The second electron miniband of a GaAs/AlGaAs superlattice with seven layers in 29.7 nm

At zero in-plane momentum, an electron's envelope u(z) has H = −(d/dz) p (d/dz) + V, with p = (38.1/m) meV nm² for a relative mass m. These model layers repeat without end:

layer | material | d (nm) | V (meV) | m
1 | Al0.3Ga0.7As | 3 | 250 | 0.092
2 | GaAs | 7 | 0 | 0.067
3 | Al0.1Ga0.9As | 1.2 | 85 | 0.075
4 | Al0.3Ga0.7As | 2 | 250 | 0.092
5 | GaAs | 8 | 0 | 0.067
6 | Al0.3Ga0.7As | 1.5 | 250 | 0.092
7 | GaAs | 7 | 0 | 0.067

Enclose miniband 2 for all Bloch vectors, in meV.

All bounds are rounded outwards (lower ones down, upper ones up). Widths, gaps and percentages come from the printed bounds.

A free (Neumann) cut lets u jump, so it can only lower the levels. A hard (Dirichlet) one forces u = 0, and can only raise them. Neither leaves any dependence on the Bloch vector. Cutting all seven interfaces leaves boxes with levels V + p(jπ/d)², from j = 0 if free and j = 1 if hard. Here p ≈ 414.13, 569, 508, 414.13, 569, 414.13, 569 and pπ²/d² ≈ 454, 115, 3482, 1022, 87.7, 1817, 115. Rounded outwards, the free levels start 0, 0, 0 and the hard ones 88, 115, 115.

Cutting through the middles of layers 1, 4 and 6 leaves three wells.

between layers | lowest free levels ≥ | lowest hard levels ≤
1 and 4 | 39.2 | 51.4, 205.4
4 and 6 | 29.6, 130.1 | 55.5, 223.5
6 and 1 | 37.5, 160.4 | 64.1

Sorted, these put miniband 2 in [37.5, 55.5] and miniband 3 above 39.2, which doesn't separate them.

Each level is certified by a count. A layer's solution with end values u and w gives ⟨H − E⟩ = a(u² + w²) − 2buw, where q = √(|E − V|/p), a = pq cot qd and b = pq/sin qd (hyperbolic if E < V). Adding these forms gives an exact Schur complement, a cyclic matrix in which neighbouring interfaces couple by −b (the last by +b if u is antiperiodic). So the levels below E number Σ ⌊qd/π⌋, over layers with E > V, plus that matrix's negative pivots (Wittrick–Williams).

By Floquet theory the bottom of miniband 2 is the second antiperiodic level. At E = 42.9, with p and q unrounded in the later columns:

layer | E − V | q | qd | a | b
1 | −207.1 | 0.7072 | 2.121 | 301.395 | 71.222
2 | 42.9 | 0.2747 | 1.923 | −57.343 | 166.384
3 | −42.1 | 0.2879 | 0.345 | 440.041 | 415.029
4 | −207.1 | 0.7072 | 1.414 | 329.644 | 151.323
5 | 42.9 | 0.2747 | 2.197 | −113.051 | 192.811
6 | −207.1 | 0.7072 | 1.061 | 372.618 | 230.386
7 | 42.9 | 0.2747 | 1.923 | −57.343 | 166.384

From the interface before layer 1, the diagonal is 244.052, 244.052, 382.698, 769.685, 216.593, 259.567, 315.275 and the corner entry 166.384. These rounded entries have pivots 244, 223, 259, 104, −3.9, 9894, 0.24, of the same signs as the exact ones, so the count is 0 + 1 = 1 and the bottom is above 42.9.

The top of miniband 2 is the second periodic level. At E = 46.8:

layer | E − V | q | qd | a | b
1 | −203.2 | 0.7005 | 2.101 | 298.90 | 72.02
2 | 46.8 | 0.2869 | 2.008 | −76.27 | 180.09
3 | −38.2 | 0.2742 | 0.329 | 438.50 | 415.79
4 | −203.2 | 0.7005 | 1.401 | 327.58 | 152.17
5 | 46.8 | 0.2869 | 2.295 | −144.31 | 217.80
6 | −203.2 | 0.7005 | 1.051 | 370.92 | 231.15
7 | 46.8 | 0.2869 | 2.008 | −76.27 | 180.09

From the interface before layer 1, the diagonal is 222.63, 222.63, 362.23, 766.08, 183.27, 226.61, 294.65 and the corner entry −180.09. These rounded entries have pivots 223, 199, 200, −100, 414, 112, −13.1, of the same signs as the exact ones, so the count is 0 + 2 = 2 and the top is below 46.8.

Bisecting on the same count gives the levels for each choice of cut:

cut at | bottom ≥ | top ≤ | excess over the last row's width | time
every interface | 0 | 115 | 2910% | –
every barrier | 37.5 | 55.5 | 371% | 0.2 s
middle of layer 1 only | 42.32 | 48.03 | 49% | 51 ms on average
middle of layer 2 only | 41.6 | 54.5 | 238% | –
middle of layer 3 only | 35.6 | 53.9 | 379% | –
middle of layer 4 only | 41.27 | 47.67 | 68% | –
middle of layer 5 only | 37.4 | 49.8 | 225% | –
middle of layer 6 only | 39.0 | 51.3 | 222% | –
middle of layer 7 only | 42.58 | 47.14 | 19% | –
no cut | 42.90 | 46.72 | – | 52 ms

The free cut in layer 6 loses about 3.9 at the bottom. Adding γu² just after it and subtracting γu² just before it changes nothing in the uncut crystal, but makes the bound 42.44 at γ = 110, 42.90 at γ = 230 and 42.62 at γ = 460 meV nm. These γ are chosen from the uncut crystal's edge state, as about half, once and twice its p(du/dz)/u ≈ 228 there.

With no cut, the bottom is also at most 42.91 and the top at least 46.71, so the width lies in [3.80, 3.82]. Miniband 1 ends in [35.58, 35.59], so the gap below lies in [7.31, 7.33]. Miniband 3 starts in [54.44, 54.45], so the gap above lies in [7.72, 7.74].